Borromean windows of AAAAB and its parts, in Gaussian wells

Particles move in the three-dimensional continuum at zero total momentum, with H = Σkᵢpᵢ² + gΣxᵢⱼ v(rᵢⱼ), p = −i∇ and v(r) = −exp(−r²). Here k = ħ²/2m is 1 for A and 1 for B, and x is 0.8 for AA and 1 for AB. Like particles are bosons. For AAA, AAB, AAAA, AAAB and AAAAB, numbered as written, bound the critical g above which H has negative spectrum. Which can be bound while none of their parts is?

Bounds are rounded outwards (lower ones down, upper ones up), which can only narrow a proved window. The table's ratios come from the printed bounds, and are also rounded outwards.

Counting nodes at zero energy shows that p² + gv first binds at g₀ ∈ [2.684, 2.6841]. So a pair binds at g₀(kᵢ + kⱼ)/x, which is in [6.710, 6.711] for AA and [5.368, 5.369] for AB.
If the kinetic energy T is at least Σaᵢⱼpᵢⱼ², with each pᵢⱼ conjugate to rᵢⱼ, then H ≥ 0 for g ≤ g₀ min(a/x). The naive shares (kᵢ + kⱼ)/(number of bodies − 1) drop each pair's overall motion, and Hall and Post's (kᵢ + kⱼ)(mᵢ + mⱼ)/Σm do not. Better still, take a simplex with squared edges Dᵢⱼ, put (Dⱼₗ − Dᵢₗ)/2Dᵢⱼ of each spectator's pₗ into pᵢⱼ, match T whenever pᵢ = −pⱼ and the rest vanish, and tune D until a is nearly proportional to x. Shares and their equations are exact rationals, used unrounded, and decimals of a/x are rounded down. In the other direction, a trial state has negative energy above g = ⟨T⟩/⟨−Σxv⟩.

AAA. For AA, the naive a/x = 5/4 gives 3.355, and Hall and Post's 5/3 gives 4.473. A Gaussian with ⟨r²⟩ ≈ 3.00 has ⟨T⟩ ≤ 3.001 and ⟨Σxv⟩ ≤ −0.4618, so its energy is negative from g = 6.499.

AAB. For AA and AB, the naive a/x = (5/4, 1) gives 2.684, and Hall and Post's (5/3, 4/3) gives 3.578. Edges D₁₂ = 23 and D₁₃ = 21 give p₁₂ = (p₁ − p₂)/2 and p₁₃ = (p₁ − p₃)/2 − (1/21)p₂. Matching needs
a₁₂ + 0.5998 a₁₃ ≈ 2
(1/4) a₁₂ + 1.2046 a₁₃ ≈ 2
so T ≈ 1.147 p₁₂² + 1.422 (p₁₃² + p₂₃²). Now a/x ≥ (1.433, 1.422), and nothing binds up to 3.816. A Gaussian with ⟨r²⟩ ≈ (3.19, 2.93) has ⟨T⟩ ≤ 2.991 and ⟨Σxv⟩ ≤ −0.5382, so its energy is negative from g = 5.558.

AAAA. For AA, the naive a/x = 5/6 gives 2.236, and Hall and Post's 5/4 gives 3.355. A Gaussian with ⟨r²⟩ ≈ 3.00 has ⟨T⟩ ≤ 4.501 and ⟨Σxv⟩ ≤ −0.9237, so its energy is negative from g = 4.873.

AAAB. For AA and AB, the naive a/x = (5/6, 2/3) gives 1.789, and Hall and Post's (5/4, 1) gives 2.684. Edges D₁₂ = 11 and D₁₄ = 10 give p₁₂ = (p₁ − p₂)/2 and p₁₄ = (p₁ − p₄)/2 − (1/20)(p₂ + p₃). Matching needs
(3/2) a₁₂ + (121/200) a₁₄ = 2
(1/2) a₁₂ + (281/200) a₁₄ = 2
so T = (320/361) (p₁₂² + p₁₃² + p₂₃²) + (400/361) (p₁₄² + p₂₄² + p₃₄²). Now a/x ≥ (1.108, 1.108), and nothing binds up to 2.973. A Gaussian with ⟨r²⟩ ≈ (3.15, 2.89) has ⟨T⟩ ≤ 4.483 and ⟨Σxv⟩ ≤ −1.037, so its energy is negative from g = 4.324.

AAAAB. For AA and AB, the naive a/x = (5/8, 1/2) gives 1.342, and Hall and Post's (1, 4/5) gives 2.147. Edges D₁₂ = 11 and D₁₅ = 10 give p₁₂ = (p₁ − p₂)/2 and p₁₅ = (p₁ − p₅)/2 − (1/20)(p₂ + p₃ + p₄). Matching needs
2 a₁₂ + 0.605 a₁₅ = 2
(3/4) a₁₂ + 1.6075 a₁₅ = 2
so T ≈ 0.7261 (p₁₂² + p₁₃² + p₁₄² + p₂₃² + p₂₄² + p₃₄²) + 0.9054 (p₁₅² + p₂₅² + p₃₅² + p₄₅²). Now a/x ≥ (0.9076, 0.9053), and nothing binds up to 2.429. A Gaussian with ⟨r²⟩ ≈ (3.13, 2.87) has ⟨T⟩ ≤ 5.977 and ⟨Σxv⟩ ≤ −1.691, so its energy is negative from g = 3.535.

Sums of correlated Gaussians (their number and time in brackets) give upper bounds. The last column is the critical g relative to the g at which one of the cluster's pairs first binds, so it is at most 1.
cluster | critical g ≥ | ≤, small basis | ≤, large basis | ratio
AAA | 4.473 | 5.332 (8, 0.3 s) | 5.327 (32, 3.2 s) | [0.666, 0.794]
AAB | 3.816 | 4.569 (8, 0.2 s) | 4.544 (32, 1.4 s) | [0.710, 0.847]
AAAA | 3.355 | 4.239 (6, 0.8 s) | 4.234 (28, 20 s) | [0.499, 0.631]
AAAB | 2.973 | 3.768 (6, 0.3 s) | 3.748 (28, 4.3 s) | [0.553, 0.699]
AAAAB | 2.429 | 3.168 (6, 1.6 s) | 3.156 (28, 47 s) | [0.452, 0.588]
AAA is bound with no bound part for 5.327 < g ≤ 6.710. AAB is bound with no bound part for 4.544 < g ≤ 5.368. AAAA is bound with no bound part for 4.234 < g ≤ 4.473. AAAB is bound with no bound part for 3.748 < g ≤ 3.816. AAAAB has negative spectrum before any pair does, but AAAB is only excluded up to 2.973, so which of them binds first is undecided.